Temple's bound with a proved gap for a 14-site piece of the square lattice in the Hubbard model

The sites, with one orbital each, lie on a square grid:

 1   2   3   4   5   6   7
 8   9  10  11      12  13  14

The 17 nearest-neighbour bonds are 1–2–…–7, 8–9–10–11, 12–13–14, 1–8, 2–9, 3–10, 4–11, 6–12 and 7–13. The Hamiltonian is H = −t Σ hᵢⱼ + U Σ nᵢ↑nᵢ↓, where hᵢⱼ = Σσ (c†ᵢσ cⱼσ + h.c.) hops along a bond. Here t = 1 and U = 3, so energies are in units of t.

With four electrons and total spin 1, this finite lattice model has 4,095 multiplets, with energies E₀ ≤ E₁ ≤ …. We bound E₀ from both sides, using only products of the Hamiltonian with vectors.

Bounds are rounded outwards: lower ones (including Temple's ρ) down, and upper ones (the mean energies) up. Differences and percentages come from the printed numbers.

Temple's inequality says that a state with mean energy m and variance σ² gives E₀ ≥ m − σ²/(ρ − m), provided that m < ρ ≤ E₁. It follows from ⟨(H − E₀)(H − ρ)⟩ ≥ 0. A Ritz value for E₁ is an upper bound, so it can't serve as ρ. But the repulsion is positive, so no level Eⱼ falls as U grows, and at U = 0 all are known. The one-electron levels are ±2.6615, ±2.2592, ±1.7421, ±1.0798, ±0.6264, ±0.4681 and 0 (twice). Listing their occupations from the lowest up, the free triplets begin:

level | occupations | energy
E₀ | 211 | −9.3243
E₁ | 121 | −8.9220
E₂ | 2101 | −8.6620
E₃ | 112 | −8.4049
E₄ | 1201 | −8.2597
E₅ | 21001 | −8.2086

The free E₁ gives ρ = −8.923, but at U = 3 the best trial state has m = −8.859244, which is above it. So start from E₂ ≥ −8.662 and raise U in steps, with the start and the steps planned from the numerical low spectrum up to the final U. Eⱼ ≥ x means that at most j levels lie below x, so finding i of them in a window under x leaves at most j − i below the window, there and at all larger U. Residuals verify each value to 10⁻⁴ (<0.01 s in all, without the planning).

U | known | eigenvalues found below that | conclusion
1.45 | E₂ ≥ −8.662 | −8.6680 | E₁ ≥ −8.669

So ρ = −8.669 is valid at U = 3. The trial states are Lanczos vectors grown from the free ground triplet, which has Σ⟨nᵢ↑nᵢ↓⟩ = 0.0116 + 0.0385 + 0.0397 + 0.0342 + 0.0042 + 0.0027 + 3×0.0007 + 0.0118 + 0.0393 + 0.0329 + 0.0149 + 0.00002 ≈ 0.2319, and so m ≈ −9.3243 + 3×0.2319. The tridiagonal matrix begins with −8.63, −0.77, −2.07, −2.59, −2.34 on its diagonal and 1.27, 2.41, 2.55, 3.16 beside it. Lehmann's bound is Temple's for the vector of the same Krylov space that makes it highest. Widths are shares of the 0.231 that m gains in all.

Lanczos steps | m ≥ E₀ | σ² | ρ − m | Temple | width | Lehmann | width
0 | −8.628 | 1.60 | −0.041 | no bound | – | no bound | –
1 | −8.827 | 0.140 | 0.158 | −9.72 | 387% | −9.65 | 356%
2 | −8.8504 | 0.0245 | 0.1814 | −8.99 | 60% | −8.97 | 52%
3 | −8.855 | 0.00903 | 0.186 | −8.904 | 21% | −8.889 | 15%
4 | −8.85713 | 0.004303 | 0.18813 | −8.881 | 10% | −8.871 | 6.0%
6 | −8.85854 | 0.00140 | 0.18954 | −8.8660 | 3.2% | −8.8618 | 1.4%
8 | −8.85909 | 0.000497 | 0.19009 | −8.8618 | 1.2% | −8.8602 | 0.48%
10 | −8.85921 | 0.000122 | 0.19021 | −8.85986 | 0.28% | −8.85949 | 0.12%
12 | −8.859239 | 0.000024 | 0.190239 | −8.85937 | 0.057% | −8.859303 | 0.028%
15 | −8.859244 | 0.0000020 | 0.190244 | −8.859255 | 0.0048% | −8.859250 | 0.0026%

Taking E₀ ≈ −8.859244, after two steps the upper bound is off by 0.0088 and Temple's by 0.13. The inequality allows the admixed states to sit at ρ, 0.190 above E₀, while their typical excitation energy σ²/(m − E₀) is 0.0245/0.0088 ≈ 2.8. The numerical E₁ ≈ −8.502 in place of ρ would narrow Temple's last bracket by a factor of 1.88. Temple's last bound is −8.859255, and Lehmann's best gives −8.859250 ≤ E₀ ≤ −8.859244. This triplet is nondegenerate, with the next at least 0.190244 higher.